Energy bounds for the spin-1 Heisenberg–Ising chain with copper-mean bonds

An infinite chain has spins Sₙ of length 1 (ħ = 1). A bond of type A adds Sₙ·Sₙ₊₁ to H, and one of type B adds 0.75 SᶻₙSᶻₙ₊₁. The letters are those of the infinite word that A → ABB, B → A generates. Bound the ground-state energy per site, e.

Bounds are rounded outwards (lower ones down, upper ones up). Gaps come from the printed bounds.

The word begins ABBAAABBABBABBAAABBAAABB. The letter counts transform by [[1, 1], [2, 0]], with leading eigenvalue 2, so A and B have frequencies 1/2 and 1/2. Counting longer words in the substituted ones gives theirs likewise. Share each term equally among the windows of three spins that hold it. H is the sum of the windows' operators, so e is at least the mean of their lowest levels.

bonds | frequency | operator | lowest level
AA | 1/4 | 0.5 S₁·S₂ + 0.5 S₂·S₃ | −1.5
AB | 1/4 | 0.5 S₁·S₂ + 0.375 Sᶻ₂Sᶻ₃ | −1.1507
BA | 1/4 | 0.375 Sᶻ₁Sᶻ₂ + 0.5 S₂·S₃ | −1.1507
BB | 1/4 | 0.375 Sᶻ₁Sᶻ₂ + 0.375 Sᶻ₂Sᶻ₃ | −0.75

So e ≥ −1.1379.

On four spins equal shares give −1.1232. Shares may depend on the word, if they still add up along the chain. These optimized and rounded ones do better:

bonds | frequency | operator | lowest level
AAA | 1/8 | 0.25 S₁·S₂ + 0.5 S₂·S₃ + 0.25 S₃·S₄ | −1.5
AAB | 1/8 | 0.25 S₁·S₂ + 0.75 S₂·S₃ + 0.75 Sᶻ₃Sᶻ₄ | −2.1279
ABB | 1/4 | 0 | 0
BAA | 1/8 | 0.75 Sᶻ₁Sᶻ₂ + 0.75 S₂·S₃ + 0.25 S₃·S₄ | −2.1279
BAB | 1/8 | 0.75 Sᶻ₁Sᶻ₂ + S₂·S₃ + 0.75 Sᶻ₃Sᶻ₄ | −(3 + √73)/4 ≈ −2.8860
BBA | 1/4 | 0 | 0

So e ≥ −1.0803.

On five spins equal shares give −1.1020. These optimized and rounded ones do better:

bonds | frequency | operator | lowest level
AAAB | 1/8 | 0.25 S₁·S₂ + 0.5 S₂·S₃ + 0.75 S₃·S₄ + 0.75 Sᶻ₄Sᶻ₅ | −2.8005
AABB | 1/8 | 0 | 0
ABBA | 1/4 | 0 | 0
BAAA | 1/8 | 0.75 Sᶻ₁Sᶻ₂ + 0.75 S₂·S₃ + 0.5 S₃·S₄ + 0.25 S₄·S₅ | −2.8005
BABB | 1/8 | 0.5 Sᶻ₁Sᶻ₂ + 0.5 S₂·S₃ + 0.25 Sᶻ₃Sᶻ₄ | −(3 + √73)/8 ≈ −1.4430
BBAA | 1/8 | 0 | 0
BBAB | 1/8 | 0.25 Sᶻ₂Sᶻ₃ + 0.5 S₃·S₄ + 0.5 Sᶻ₄Sᶻ₅ | −(3 + √73)/8 ≈ −1.4430

So e ≥ −1.0609.

From above, cut the chain into blocks in symmetrized ground states, so that cut bonds average to zero. For example, open blocks have ground energies −2.000 for A, −0.750 for B, −4.646 for AAA, −3.610 for AAB, −3.051 for ABB and −2.886 for BAB. Optimized cuts give e ≤ −0.74999 for blocks of up to 2 spins, −0.904 for 4, −0.964 for 6, −0.984 for 8 and −0.998 for 10. With up to six, the main blocks are BAAAB (38% of the spins), AAA (25%) and ABBAB (19%). After 10 substitutions A and B become blocks of 1365 and 683 spins that tile the chain with the frequencies of A and B. On them, matrix-product states of bond dimension 16 have energies of at most −1447.311 and −723.655, so the mean energy over the mean length gives e ≤ −1.06004.

In the optimized lower bounds below, each window may pass to the next any operator on their common spins, which can beat the shares printed above. A gap is the distance to −1.06004, as a fraction of |e| ≈ 1.06004.

spins | words | equal shares | gap | optimized | gap | time
3 | 4 | −1.1379 | 7.3% | −1.121 | 5.8% | 0.4 s
4 | 6 | −1.1232 | 6.0% | −1.077 | 1.6% | 1 s
5 | 7 | −1.1020 | 4.0% | −1.06082 | 0.074% | 11 s

Hence −1.06082 ≤ e ≤ −1.06004. The lower bound comes from the optimized windows of five spins in this table, by a separate certificate that is not printed.